Relaxation of a shock in a biased exclusion process with up to 2 particles a site

A particle hops from a site with a to a neighbour with b at rate u(a)v(b) times 25/26 to the right and 1/26 to the left, where u(1…2) = 2, 1 and v(0…1) = 1, 2. Detailed balance makes minus the generator similar to a symmetric H = Σhᵢ on the infinite chain. Bound Δ, the infimum of its positive spectrum over finite changes to the empty chain, the full chain and the kink that is empty on the left and full on the right.

All bounds are rounded outwards (lower ones down, upper ones up). The percentage width comes from the printed bounds, as does the percentage after “at least”, which is rounded down.

By occupations, minus the generator has these nonzero blocks on one bond:
01 10 (and 1 more with this spectrum): [[1,−1], [−25,25]]/13, eigenvalues 0, 2
02 11 20: [[1,−1,0], [−100,104,−4], [0,−25,25]]/26, characteristic polynomial x(676x² − 3380x + 2529), eigenvalues 0, (65 − 4√106)/26, (65 + 4√106)/26
The largest eigenvalue of any block is at most 41/10. The slowest blocks on two bonds are
001 010 100 (and 1 more with this spectrum): [[1,−1,0], [−25,26,−1], [0,−25,25]]/13, eigenvalues 0, 21/13, 31/13
002 011 020 101 110 200 (and 1 more with this spectrum): [[1,−1,0,0,0,0], [−100,106,−4,−2,0,0], [0,−25,26,0,−1,0], [0,−50,0,52,−2,0], [0,0,−100,−50,154,−4], [0,0,0,0,−25,25]]/26, eigenvalues 0, 0.894, 0.958, 1.91, 4.22, …
012 021 102 111 120 201 210: [[4,−2,−2,0,0,0,0], [−50,51,0,−1,0,0,0], [−50,0,51,−1,0,0,0], [0,−100,−100,208,−4,−4,0], [0,0,0,−25,27,0,−2], [0,0,0,−25,0,27,−2], [0,0,0,0,−50,−50,100]]/26, eigenvalues 0, 0.895, 27/26, 51/26, 2.07, …

Upper bounds. A lone particle or hole has the band w(1 − (5/13)cos k), with w = 2, so Δ ≤ 16/13. A kink's sector has exactly one zero mode, so by min–max the second level of any truncation is at least Δ. The configurations …0022…, …001122…, …0010122…, …002022…, …0012122… give [[1,−1,0,0,0], [−100,108,−2,−4,−2], [0,−50,56,0,0], [0,−25,0,27,0], [0,−50,0,0,56]]/26, whose lowest level is about 0.000274 and whose second is at most 0.991. A droplet, a few particles in the empty chain or holes in the full one, has no zero mode, so its first level counts. It is taken up to translation, at k = 0. Keeping more and more configurations, and leaving out sectors that repeat a last bound:
sector of | configurations kept | Δ ≤ | seconds, including any abandoned larger truncations
…0022… | 5, 19, 147 | 0.991, 0.905, 0.8771 | 0.8
…00122… | 6, 22, 164 | 1.66, 0.912, 0.8796 | 0.7
…00200… | 3, 5, 9, 15, 31 | 0.8800, 0.8797, 0.8797, 0.8797, 0.8797 | 0.04
…002100… | 8, 19, 53, 134, 526 | 0.959, 0.956, 0.956, 0.956, 0.956 | 1

Lower bounds. Let εₘ be the least nonzero level of m consecutive terms with open ends. Terms more than 1 apart commute, so their products are ≥ 0, and ‖h‖ ≤ 4.1. Squaring the block and adding its translates, as Knabe did, then gives Δ ≥ (mεₘ − 4.1)/(m − 1). Gosset and Mozgunov's weights j(m + 1 − j) on the terms give (28/27)(ε₆ − 123/280) at m = 6. More flexibly, a semidefinite program makes Σᵢⱼhᵢhⱼ/(m − |i − j|) − γΣhᵢ/m + Y⊗1 − 1⊗Y ≥ 0 on the block, where Y acts on the excited states of m − 1 terms, within each class of strings that they connect. Over all translates Y cancels and only distant products are missing, so H² ≥ γH and Δ ≥ γ.
m | largest matrix | εₘ ≥ | particles in it | Knabe | Gosset–Mozgunov | unknowns in Y | γ | seconds
2 | 7 | 0.8943 | 2 | none | none | 5 | 0.817 | 0.03
3 | 19 | 0.8826 | 4 | none | none | 57 | 0.8720 | 0.06
4 | 51 | 0.8794 | 4 | none | 0.0707 | 513 | 0.8745 | 0.3
5 | 141 | 0.8770 | 6 | 0.0712 | 0.318 | 4355 | 0.8747 | 21
6 | 393 | 0.8762 | 6 | 0.231 | 0.453 | – | not run | 0.3

What mattered at m = 4. Each version of that inequality is limited by a worst block state (uncertified), whose products at distance 0, 1, … add up to about the best γ, in units of its energy. With Y = 0 it has 12, 38, 38, 12% of its energy on successive terms (averaged over degenerate states), whereas Y forces equal shares.
version | % of its energy in the leading parts of h, by particles n on the bond | products by distance | γ
Y = 0 | n = 2: 94.8, n = 1: 2.6, n = 3: 2.6 | 1.010, −0.171, 0.0003, ≈0 | 0.838
no products beyond distance 1 | n = 2: 96.8, n = 1: 1.6, n = 3: 1.6 | 0.983, −0.136 | 0.846
full | n = 2: 94, n = 1: 3, n = 3: 3 | 1.015, −0.141, 0.0002, ≈0 | 0.8745

So 0.8747 ≤ Δ ≤ 0.8771, a width of 0.27% of the upper bound. The sector of …0022… therefore has a level at least 28% below the lone particle's and hole's bands.